Classical spins with Dzyaloshinskii–Moriya terms on the trillium lattice, with J₁ and D₁

The infinite trillium lattice has sites (2,1,−1), (0,0,0), (−1,2,1), (1,−1,2), repeated with periods (4,0,0), (0,4,0) and (0,0,4), with metric R² = x² + y² + z². Each site has a classical unit vector S in three dimensions, and each pair of class 1 has the energy J₁ S·S′ + D₁ n·(S×S′). For the separation (x, y, z) from S to S′, n is the shortest integer vector along it.

class | R² | example | pairs per site
1 | 6 | (2,1,−1) to (0,0,0) | 3

Bound the ground-state energy per site, E₀, for (J₁, D₁) = (−3, −2), (2, −1), (−1, 1) and (4, 3).

Decimal bounds are rounded outwards (lower ones down, upper ones up). Gaps come from the printed bounds.

The Luttinger–Tisza method relaxes |S| = 1 on every site to ⟨|S|²⟩ = 1 on average. The energy is then a quadratic form in Fourier modes, so E₀ ≥ min λ(k), where λ is the lowest eigenvalue of Λ = ½ Σ M e^(ik·r), summed over the separations r from one sublattice to another, with M the matrix of a bond S·MS′. Here k·r = ux + vy + wz, and the sublattices are those of (0,0,0), (1,−1,2), (2,1,−1) and (−1,2,1). The entries of Λ are too long to list.

Symmetric points of the zone, with some exact eigenvalues, are:
k₁ = (0°, 0°, 0°): −J₁ − 2D₁ (×5), 2D₁ − J₁ (×3), 3J₁ (×3), 4D₁ − J₁
k₂ = (45°, 0°, 0°)
k₃ = (45°, 45°, 0°): −J₁ (×2), J₁ (×2), and eight more
k₄ = (45°, 45°, 45°): −4D₁ (×4), 2D₁ (×8)

For (−3, −2), the largest singular value of M is √33 in class 1, so term by term E₀ ≥ −3·√33 ≥ −17.24.
In floating point, λ = −9, −11.5768, −7, −4 at the symmetric points. The least found is −12.3406, at k = (30.3°, 0°, 0°). A grid of N steps along each reciprocal period misses at most B(2π/N)²/8, where B sums bounds on Λ's second derivatives in those phases. With B = 39/4, the grids N = 8, 64, 8192 (refined only where needed, in interval arithmetic) have the least λ = −12.2966, −12.3390, −12.34055, and so prove E₀ ≥ −13.05, −12.351, −12.3406, in 10 s.
Noncoplanar spins, optimized in the 12-site cell with periods (4,0,0), (0,4,0), (0,0,12) (directions not listed), have energies per site, coupling by coupling, of (−6.5758, −5.7642) and E ≤ −12.3400. So −12.3406 ≤ E₀ ≤ −12.3400. Relative to the size of the upper bound, the gaps were 40% (terms) and 0.0049% (Luttinger–Tisza).

For (2, −1), the largest singular value of M is √10 in class 1, so term by term E₀ ≥ −3·√10 ≥ −9.49.
Here λ = −6, −3.7196, −3.7417, −2 at the symmetric points. The least found is −6, at k₁. With B = 87/16, the grids N = 8, 64, 8192 each have the least λ = −6, and so prove E₀ ≥ −6.42, −6.0066, −6.0001, in 1 s.
Noncoplanar spins with periods (4,0,0), (0,4,0), (0,0,4), pointing along [−1,−1,−1] at (0,0,0); [1,−1,1] at (3,2,1); [1,1,−1] at (1,3,2); [−1,1,1] at (2,1,3), have energies (−2, −4) and E = −6. So −6.0001 ≤ E₀ ≤ −6. The gaps were 58% (terms) and 0.0017% (Luttinger–Tisza, all from the grid and rounding).

For (−1, 1), the largest singular value of M is √7 in class 1, so term by term E₀ ≥ −3·√7 ≥ −7.94.
Here λ = −3, −4.8284, −3.3166, −4 at the symmetric points. The least found is −5.0094, at k = (34.8°, 0°, 0°). With B = 69/16, the grids N = 8, 64, 8192 have the least λ = −5.0075, −5.0092, −5.0094, and so prove E₀ ≥ −5.35, −5.0144, −5.0095, in 30 s.
Coplanar spins at azimuth k·r + φ on the site at r (one φ for each sublattice), with k = (55.1°, 0°, 0°), φ = (0°, −90°, 180°, 90°), all at polar angle 90° (as whenever none is given), turning right-handedly about (1,0,0) and averaged over a common phase, have energies (−1.98560, −3.02128) and E ≤ −5.0068. So −5.0095 ≤ E₀ ≤ −5.0068. The gaps were 59% (terms) and 0.054% (Luttinger–Tisza).

For (4, 3), the largest singular value of M is √70 in class 1, so term by term E₀ ≥ −3·√70 ≥ −25.10.
Here λ = −10, −7.4142, −10.2956, −12 at the symmetric points. The least found is −12.3784, at k = (34.5°, 34.5°, 34.5°). With B = 225/16, the grids N = 8, 64, 8192 have the least λ = −12.3769, −12.3772, −12.3784, and so prove E₀ ≥ −13.5, −12.395, −12.3785, in 20 s. The eigenvector there would need |S|² = (1.75, 0.75, 0.75, 0.75) on the sublattices.
Noncoplanar spins with periods (4,4,0), (4,0,4), (0,4,4), pointing along [−1,1,−1] at (0,0,0); [1,−1,1] at (4,0,0); [−1,1,1] at (3,2,1); [−1,−1,1] at (1,3,2); [1,1,1] at (2,1,3); [−1,−1,−1] at (2,1,−1); [1,−1,−1] at (−1,2,1); [1,1,−1] at (1,−1,2), have energies (0, −12) and E = −12. So −12.3785 ≤ E₀ ≤ −12. The gaps were 109% (terms) and 3.2% (Luttinger–Tisza).